A ground-state bootstrap for a spin-½ chain with XXX, YZY and X terms

Each site n ∈ ℤ has a spin ½, with Pauli matrices Xₙ, Yₙ, Zₙ, and

H = Σₙ [XₙXₙ₊₁Xₙ₊₂ + 0.25 YₙZₙ₊₁Yₙ₊₂ − Xₙ].

Without a trial state, bound ⟨XₙXₙ₊₁⟩ and the energy per site, e, in every translation-invariant ground state.

Bounds are rounded outwards (lower ones down, upper ones up). Widths and percentages come from the printed bounds.

A ground state is stationary and no local operator A can lower its energy, so ⟨[H, A]⟩ = 0 and ⟨A†[H, A]⟩ ≥ 0. Here

[H, Xₙ] = 2i(−0.25Yₙ₋₂Zₙ₋₁Zₙ + 0.25Yₙ₋₁YₙYₙ₊₁ − 0.25ZₙZₙ₊₁Yₙ₊₂),
[H, Yₙ] = 2i(−Zₙ + Xₙ₋₂Xₙ₋₁Zₙ + Xₙ₋₁ZₙXₙ₊₁ − 0.25Yₙ₋₁XₙYₙ₊₁ + ZₙXₙ₊₁Xₙ₊₂),
[H, Zₙ] = 2i(Yₙ − Xₙ₋₂Xₙ₋₁Yₙ + 0.25Yₙ₋₂Zₙ₋₁Xₙ − Xₙ₋₁YₙXₙ₊₁ + 0.25XₙZₙ₊₁Yₙ₊₂ − YₙXₙ₊₁Xₙ₊₂).

A semidefinite program over locally translation-invariant density matrices on four spins gives only ⟨XₙXₙ₊₁⟩ ≥ −1. Each line adds one equation, or the real part of one inequality, rescaled and with its strings translated to the origin. It was picked for its gain and brevity, from up to 12 violated ones tried at that step. Its value at the previous optimum and the program's new bound follow. Any last steps that gained almost nothing are left out.
- A = 2Y₂ + iZ₂ + X₁Y₂: ⟨16X₁ + 16X₁X₂ − 36X₁X₂X₃ + Y₁Y₂Z₃ − 4Y₁Z₂Y₃ + 4X₁X₃X₄ − 8X₁X₂X₃X₄⟩ ≥ 8 (was −24.00), and now ⟨XₙXₙ₊₁⟩ ≥ −0.689.
- A = Y₁ + iZ₁: ⟨8X₁ + 16X₁X₂ + 8X₁X₃ − 24X₁X₂X₃ − 3Y₁Z₂Y₃⟩ ≥ 8 (was 5.73), and now ⟨XₙXₙ₊₁⟩ ≥ −0.632.

Starting afresh from e ≤ 1.354:
- A = Y₁ + 2iZ₁: ⟨20X₁ + 32X₁X₂ + 16X₁X₃ − 60X₁X₂X₃ − 9Y₁Z₂Y₃⟩ ≥ 16 (was −83.06), and now e ≤ 0.585.
- A = Y₁Y₂ + iY₁Z₂: ⟨16X₁ − 16X₁X₂X₃ − 3Y₁Z₂Y₃ + 8X₁X₂X₃X₄⟩ ≥ 8 (was −7.13), and now e ≤ 0.001.
The short conditions tried left ⟨XₙXₙ₊₁⟩ ≤ 1 almost or wholly unchanged.

The state may be averaged over complex conjugation and over the Pauli strings that commute with H, which settles many equations. With the remaining ones that fit the window (for single strings A within it), and the inequalities of all A on k adjacent spins, the bounds are as follows. Widths are those of e, relative to the estimate |e| ≈ 1.34118 from the trial state below.

spins | k | equations | ⟨XₙXₙ₊₁⟩ | e | width / |e| | time
3 | 1 | 0 | −0.648 to 1 | −1.357 to 0.401 | 131% | 0.04 s
4 | 2 | 0 | −0.631 to 1 | −1.354 to 0.001 | 101% | 0.06 s
5 | 3 | 4 | −0.424 to 0.223 | −1.352 to −0.741 | 46% | 0.3 s
6 | 4 | 20 | −0.384 to 0.065 | −1.352 to −0.883 | 35% | 6 s

A matrix-product state of bond dimension 32 has ⟨XₙXₙ₊₁⟩ = −0.3320 and proves e ≤ −1.34118. On six spins:

conditions | ⟨XₙXₙ₊₁⟩
equations only | −1 to 1
equations, k = 1 | −0.602 to 0.875
equations, k = 2 | −0.601 to 0.761
equations, k = 3 | −0.409 to 0.184
equations, k = 4 | −0.384 to 0.065
e ≤ −1.34118 only | −0.348 to −0.312
equations, k = 4, e ≤ −1.34118 | −0.337 to −0.321

The interval from commutators, of width 0.449, is 12 times wider than the one from the trial energy, of width 0.036. On six spins positivity alone gives e ≥ −1.352, and commutators add nothing to these digits. Without a trial state, the best bounds are −0.384 ≤ ⟨XₙXₙ₊₁⟩ ≤ 0.065 and −1.352 ≤ e ≤ −0.883. They come from the first table's row for six spins. The programs' certificates are not printed.